Chiral 4-state clock chain, with J₁, J₂, J₃ and D₃

An infinite chain has angles φ that are multiples of 90°. The energy is the sum over i of w = J₁·cos(φᵢ − φᵢ₋₁) + J₂·cos(φᵢ − φᵢ₋₂) + J₃·cos(φᵢ − φᵢ₋₃) + D₃·cos(φᵢ − φᵢ₋₃ − 90°). Bound the least energy per site, E₀, over all sequences, for (J₁, J₂, J₃, D₃) = (−5, 2, 4, 3), (3, −4, −1, 3) and (3, 2, 2, 1).

Only the turns φᵢ − φᵢ₋₁ matter. Write each as a digit, in units of 90°. A sequence is a walk v → v′ on 16 states, the last two symbols, and w(x) is the cost of appending x. For any function u, u(v′) − u(v) telescopes, so E₀ ≥ min [w + u(v′) − u(v)] over all steps. Any cycle's mean cost is an upper bound, and the best u reaches the minimum mean cycle.

For (−5, 2, 4, 3), no step is cheaper than appending 0 to 02, so E₀ ≥ −5 − 2 − 4 = −11. Let fₖ(v) = min [w + fₖ₋₁(v′)], with f₀ = 0, be the least cost of k steps from v.

v | w(0) | w(1) | w(2) | w(3) | f₁ | f₂ | f₃ | f₄
00 | 1 | 3 | −1 | −3 | −3 | −12 | −19 | −24
01 | −2 | −6 | 2 | 6 | −6 | −15 | −20 | −26
02 | −11 | −3 | 11 | 3 | −11 | −18 | −21 | −30
03 | −8 | 6 | 8 | −6 | −8 | −15 | −21 | −27
10 | 0 | −4 | 0 | 4 | −4 | −11 | −19 | −24
11 | −9 | −5 | 9 | 5 | −9 | −14 | −20 | −28
12 | −10 | 4 | 10 | −4 | −10 | −17 | −20 | −29
13 | −1 | 5 | 1 | −5 | −5 | −14 | −20 | −26
20 | −7 | −3 | 7 | 3 | −7 | −10 | −19 | −26
21 | −8 | 2 | 8 | −2 | −8 | −12 | −19 | −27
22 | −3 | 3 | 3 | −3 | −3 | −10 | −13 | −22
23 | −2 | −2 | 2 | 2 | −2 | −8 | −14 | −21
30 | −6 | 4 | 6 | −4 | −6 | −12 | −19 | −25
31 | −1 | 1 | 1 | −1 | −1 | −9 | −16 | −21
32 | −4 | −4 | 4 | 4 | −4 | −12 | −16 | −23
33 | −9 | −1 | 9 | 1 | −9 | −15 | −21 | −28

Cutting the walk into free pieces of k steps gives E₀ ≥ min fₖ/k = −11, −9, −7, −15/2. Karp's algorithm finds the cycle (002), which gives E₀ ≤ −19/3, leaving gaps of 35%, 20%, 5.0%, 8.8%. Gaps are relative to the full range of the energy per site, from the minimum to the maximum mean cycle, 40/3. Take u = min [fₖ + (19/3)k] over k = 0 to 4. Then no excess Δ = w + u(v′) − u(v) + 19/3 is negative:

v | u | Δ(0) | Δ(1) | Δ(2) | Δ(3)
00 | 0 | 22/3 | 7 | 0 | 1
01 | −7/3 | 20/3 | 0 | 19/3 | 40/3
02 | −16/3 | 0 | 7 | 68/3 | 44/3
03 | −7/3 | 2/3 | 44/3 | 50/3 | 0
10 | 0 | 19/3 | 0 | 1 | 8
11 | −8/3 | 0 | 4/3 | 41/3 | 38/3
12 | −13/3 | 0 | 13 | 62/3 | 20/3
13 | −4/3 | 20/3 | 38/3 | 26/3 | 0
20 | −2/3 | 0 | 5/3 | 26/3 | 23/3
21 | −5/3 | 0 | 22/3 | 35/3 | 14/3
22 | 0 | 8/3 | 23/3 | 28/3 | 10/3
23 | 0 | 13/3 | 13/3 | 25/3 | 17/3
30 | 0 | 1/3 | 8 | 7 | 0
31 | 0 | 16/3 | 14/3 | 3 | 4
32 | 0 | 5/3 | 2/3 | 31/3 | 31/3
33 | −8/3 | 0 | 8 | 18 | 22/3

Δ vanishes along 02 → 20 → 00 → 02, which repeats (002), so E₀ = (J₁ − J₂ − 3J₃)/3 = −19/3. The only other such cycles, (011) and (033), share no state with it or each other, so there is no residual entropy. Now vary J₂ alone. As E₀ is concave, certificates at the crossings and limits (not shown) prove the whole table.

a ground state | E₀ | range
(0) | J₂ − 1 | J₂ ≤ −8
(003) | (J₂ − 19)/3 | −8 ≤ J₂ ≤ 1
(002) | (−17 − J₂)/3 | 1 ≤ J₂ ≤ 4
(1) | −3 − J₂ | J₂ ≥ 4

For (3, −4, −1, 3), no step is cheaper than appending 2 to 32, so E₀ ≥ −3 − 4 − 3 = −10.

v | w(0) | w(1) | w(2) | w(3) | f₁ | f₂ | f₃ | f₄
00 | −2 | 3 | 2 | −3 | −3 | −8 | −15 | −19
01 | 6 | 5 | −6 | −5 | −6 | −10 | −17 | −23
02 | 8 | −3 | −8 | 3 | −8 | −14 | −20 | −27
03 | 0 | −5 | 0 | 5 | −5 | −12 | −16 | −24
10 | 2 | 1 | −2 | −1 | −2 | −10 | −16 | −22
11 | 4 | 1 | −4 | −1 | −4 | −8 | −14 | −20
12 | 4 | −1 | −4 | 1 | −4 | −10 | −16 | −23
13 | 2 | −1 | −2 | 1 | −2 | −12 | −18 | −24
20 | 0 | −3 | 0 | 3 | −3 | −9 | −14 | −20
21 | 0 | 3 | 0 | −3 | −3 | −5 | −15 | −21
22 | 6 | 3 | −6 | −3 | −6 | −12 | −19 | −25
23 | 6 | −3 | −6 | 3 | −6 | −16 | −22 | −28
30 | −4 | −1 | 4 | 1 | −4 | −7 | −12 | −19
31 | 2 | 7 | −2 | −7 | −7 | −9 | −19 | −25
32 | 10 | 1 | −10 | −1 | −10 | −16 | −22 | −29
33 | 4 | −7 | −4 | 7 | −7 | −14 | −20 | −26

So E₀ ≥ min fₖ/k = −10, −8, −22/3, −29/4. Karp's algorithm finds the cycle (223), which gives E₀ ≤ −19/3, leaving gaps of 28%, 13%, 7.5%, 6.9%. Gaps are relative to the full range, 40/3. Take u = min [fₖ + (19/3)k] over k = 0 to 4. Then no excess Δ = w + u(v′) − u(v) + 19/3 is negative:

v | u | Δ(0) | Δ(1) | Δ(2) | Δ(3)
00 | 0 | 13/3 | 28/3 | 20/3 | 10/3
01 | 0 | 37/3 | 34/3 | 1/3 | 4/3
02 | −5/3 | 16 | 5 | 0 | 23/3
03 | 0 | 19/3 | 2/3 | 8/3 | 10
10 | 0 | 25/3 | 22/3 | 8/3 | 16/3
11 | 0 | 31/3 | 22/3 | 7/3 | 16/3
12 | 0 | 31/3 | 16/3 | 7/3 | 4
13 | 0 | 25/3 | 14/3 | 2/3 | 6
20 | 0 | 19/3 | 10/3 | 14/3 | 28/3
21 | 0 | 19/3 | 28/3 | 19/3 | 10/3
22 | 0 | 37/3 | 28/3 | 1/3 | 0
23 | −10/3 | 47/3 | 6 | 0 | 34/3
30 | 0 | 7/3 | 16/3 | 26/3 | 22/3
31 | −2/3 | 9 | 14 | 5 | 0
32 | −11/3 | 20 | 11 | 0 | 17/3
33 | −4/3 | 35/3 | 0 | 0 | 40/3

Δ vanishes along 23 → 32 → 22 → 23, which repeats (223), so E₀ = (J₂ − 2J₁ − 3D₃)/3 = −19/3. No other cycle ties. A cheapest fault, …(223) 2223 (223)…, pays 1/3 on 22 → 22. Now vary J₃ alone.

a ground state | E₀ | range
(0) | J₃ − 1 | J₃ ≤ −16/3
(223) | −19/3 | −16/3 ≤ J₃ ≤ −2/3
(2) | −7 − J₃ | J₃ ≥ −2/3

For (3, 2, 2, 1), no step is cheaper than appending 2 to 00, so E₀ ≥ −3 − 2 − 2 = −7.

v | w(0) | w(1) | w(2) | w(3) | f₁ | f₂ | f₃ | f₄
00 | 7 | 1 | −7 | −1 | −7 | −8 | −11 | −13
01 | 4 | −4 | −4 | 4 | −4 | −7 | −10 | −13
02 | −1 | −1 | 1 | 1 | −1 | −4 | −6 | −9
03 | 2 | 4 | −2 | −4 | −4 | −5 | −8 | −10
10 | 6 | −2 | −6 | 2 | −6 | −7 | −10 | −12
11 | 1 | −3 | −1 | 3 | −3 | −6 | −9 | −12
12 | 0 | 2 | 0 | −2 | −2 | −6 | −8 | −11
13 | 5 | 3 | −5 | −3 | −5 | −7 | −10 | −13
20 | 3 | −1 | −3 | 1 | −3 | −5 | −8 | −11
21 | 2 | 0 | −2 | 0 | −2 | −5 | −8 | −10
22 | 3 | 1 | −3 | −1 | −3 | −6 | −9 | −12
23 | 4 | 0 | −4 | 0 | −4 | −6 | −9 | −12
30 | 4 | 2 | −4 | −2 | −4 | −6 | −8 | −10
31 | 5 | −1 | −5 | 1 | −5 | −7 | −11 | −13
32 | 2 | −2 | −2 | 2 | −2 | −5 | −8 | −11
33 | 1 | 1 | −1 | −1 | −1 | −4 | −6 | −10

So E₀ ≥ min fₖ/k = −7, −4, −11/3, −13/4. Karp's algorithm finds the cycle (1), which gives E₀ ≤ −3, leaving gaps of 40%, 10%, 6.7%, 2.5%. Gaps are relative to the full range, 10. Take u = min [fₖ + 3k] over k = 0 to 4. Then no excess Δ = w + u(v′) − u(v) + 3 is negative:

v | u | Δ(0) | Δ(1) | Δ(2) | Δ(3)
00 | −4 | 10 | 7 | 0 | 5
01 | −1 | 5 | 0 | 0 | 6
02 | 0 | 2 | 2 | 4 | 3
03 | −1 | 5 | 6 | 2 | 0
10 | −3 | 8 | 3 | 0 | 7
11 | 0 | 1 | 0 | 2 | 4
12 | 0 | 3 | 5 | 3 | 0
13 | −2 | 9 | 6 | 0 | 2
20 | 0 | 2 | 1 | 0 | 3
21 | 0 | 2 | 3 | 1 | 1
22 | 0 | 6 | 4 | 0 | 1
23 | −1 | 7 | 2 | 0 | 4
30 | −1 | 4 | 5 | 0 | 1
31 | −2 | 7 | 4 | 0 | 4
32 | 0 | 5 | 1 | 1 | 4
33 | 0 | 3 | 2 | 2 | 2

Δ vanishes along 11 → 11, which repeats (1), so E₀ = −J₂ − D₃ = −3. The only other such cycle, (2), shares no state with it, so there is no residual entropy. Now vary D₃ alone.

a ground state | E₀ | range
(3) | D₃ − 2 | D₃ ≤ −1
(2) | −3 | −1 ≤ D₃ ≤ 1
(1) | −2 − D₃ | D₃ ≥ 1